The Lipkin–Meshkov–Glick model with 20 fermions: bounds from sums of squares

20 fermions occupy two 20-fold levels a distance 60 apart, in the multiplet of largest quasi-spin. They have the pair-scattering term −(S₊² + S₋²)/2, an exchange term −2 (S_x² + S_y²) and a one-body mixing −S_x. On the 21 states of S = 10, with [S_x, S_y] = iS_z,
H = −3 S_x² − S_y² − S_x + 60 S_z.
Bound the lowest eigenvalue E.

Bounds are rounded outwards (lower ones down, upper ones up). Gaps and percentages come from the printed numbers, unless stated otherwise.

A coherent state along the unit vector n has ⟨S_x²⟩ = 95 n_x² + 5, so ⟨H⟩ = −285 n_x² − 95 n_y² − 10 n_x + 600 n_z − 20. At n = (0.22, 0, −√0.9516), E ≤ −621.29. At the unrounded minimum the curvatures of ⟨H⟩/S are 7.309 and 42.52, so harmonic fluctuations would lower its −621.294 by (√42.52 − √7.309)²/4, to −624.937 (uncertified). With m the projection on the unrounded best n, the states m = 9 and 8 lie 24.9 and 53.4 above m = 10, and |⟨10|H|8⟩| ≈ 12.8. Mixing m ≥ 8 gives E ≤ −624.220, m ≥ 6 gives E ≤ −624.809, m ≥ 2 gives E ≤ −625.011 and m ≥ −6 gives E ≤ −625.014.

Berezin–Lieb. H is an integral over coherent-state projectors, which resolve the identity, of a function found by S_x → 11 n_x and S_x² → 11·11.5 n_x² − 5.5. So E is at least that function's minimum on the sphere. The function is −379.5 n_x² − 126.5 n_y² − 11 n_x + 660 n_z + 22. Adding 389.62 (n² − 1) and completing squares, E ≥ 22 − 389.62 − 5.5²/10.12 − 330²/389.62 ≥ −650.12.

Real squares. Adding 3.12 times the Casimir S_x² + S_y² + S_z² = 110 gives H + 343.2 = 0.12 S_x² + 2.12 S_y² + 3.12 S_z² − S_x + 60 S_z. Completing each square, E ≥ −343.2 − 0.5²/0.12 − 30²/3.12 ≥ −633.75. Equality would need the sharp values S_x ≈ 4.17, S_y = 0 and S_z ≈ −9.62, against ΔS_x ΔS_y ≥ |⟨S_z⟩|/2 ≈ 4.81.

Complex squares are positive too, and bring in the commutators:
A = 0.13 S_x − 0.5 iS_y − 0.1, A†A = 0.0169 S_x² + 0.25 S_y² − 0.026 S_x + 0.065 S_z + 0.01,
B = 3.13 S_z − 0.8 iS_y + 29.75, B†B = 0.64 S_y² + 9.7969 S_z² − 2.504 S_x + 186.235 S_z + 885.0625.
With 3.13 times the Casimir,
H + 344.3 = 0.13 S_x² + 2.13 S_y² + 3.13 S_z² − S_x + 60 S_z = A†A/0.13 + B†B/3.13 + r S_y² − 0.1²/0.13 − 29.75²/3.13,
where r = 2.13 − 0.5²/0.13 − 0.8²/3.13 ≈ 0.0025 > 0. So E ≥ −344.3 − 0.1²/0.13 − 29.75²/3.13 ≥ −627.15.

Diagonalization gives E ≤ −625.01492, which is about 3.72 below the best coherent state's −621.294. Gaps are shares of that 3.72. The ground state's unrounded moments give ⟨A†A/0.13⟩ ≈ 0.85, ⟨B†B/3.13⟩ ≈ 1.3 and ⟨r S_y²⟩ ≈ 0.0054. The harmonic estimate is too high by 2.1%. The best sums of squares of polynomials of degree d in the spin give these bounds, beside the (uncertified) moments of their dual solutions. Each row has its own certificate, which isn't printed, so d = 1 can beat the rounded squares above.
d | operators | E ≥ | gap | ⟨S_x²⟩ | ⟨S_y²⟩ | ⟨S_z²⟩ | ⟨S_x⟩ | ⟨S_z⟩ | time
1 | 4 | −627.13905 | 57% | 18.48 | 1.25 | 90.27 | 0.66 | −9.50 | 20 ms
2 | 9 | −625.01612 | 0.032% | 12.73 | 2.21 | 95.07 | 1.32 | −9.72 | 60 ms
3 | 16 | −625.01493 | 0.00027% | 12.72 | 2.21 | 95.07 | 1.32 | −9.72 | 0.1 s
exact | – | −625.01493 | – | 12.72 | 2.21 | 95.07 | 1.32 | −9.72 | –

For other spins, with the linear terms multiplied by S/10, the energy, that scale and each method's gap are below. The row S = 10 uses the figures above, and the others unrounded ones.
S | E ≤ | scale | Berezin–Lieb | real squares | d = 1 | d = 2
5/2 | −43.06 | 0.540 | 1670% | 433% | 184% | ≤0.01%
5 | −161.75 | 1.56 | 925% | 285% | 98% | 0.014%
10 | −625.01 | 3.72 | 675% | 235% | 57% | 0.032%
20 | −2454.61 | 7.65 | 615% | 233% | 28% | 0.028%
40 | −9726.97 | 14.5 | 637% | 256% | 7.6% | 0.029%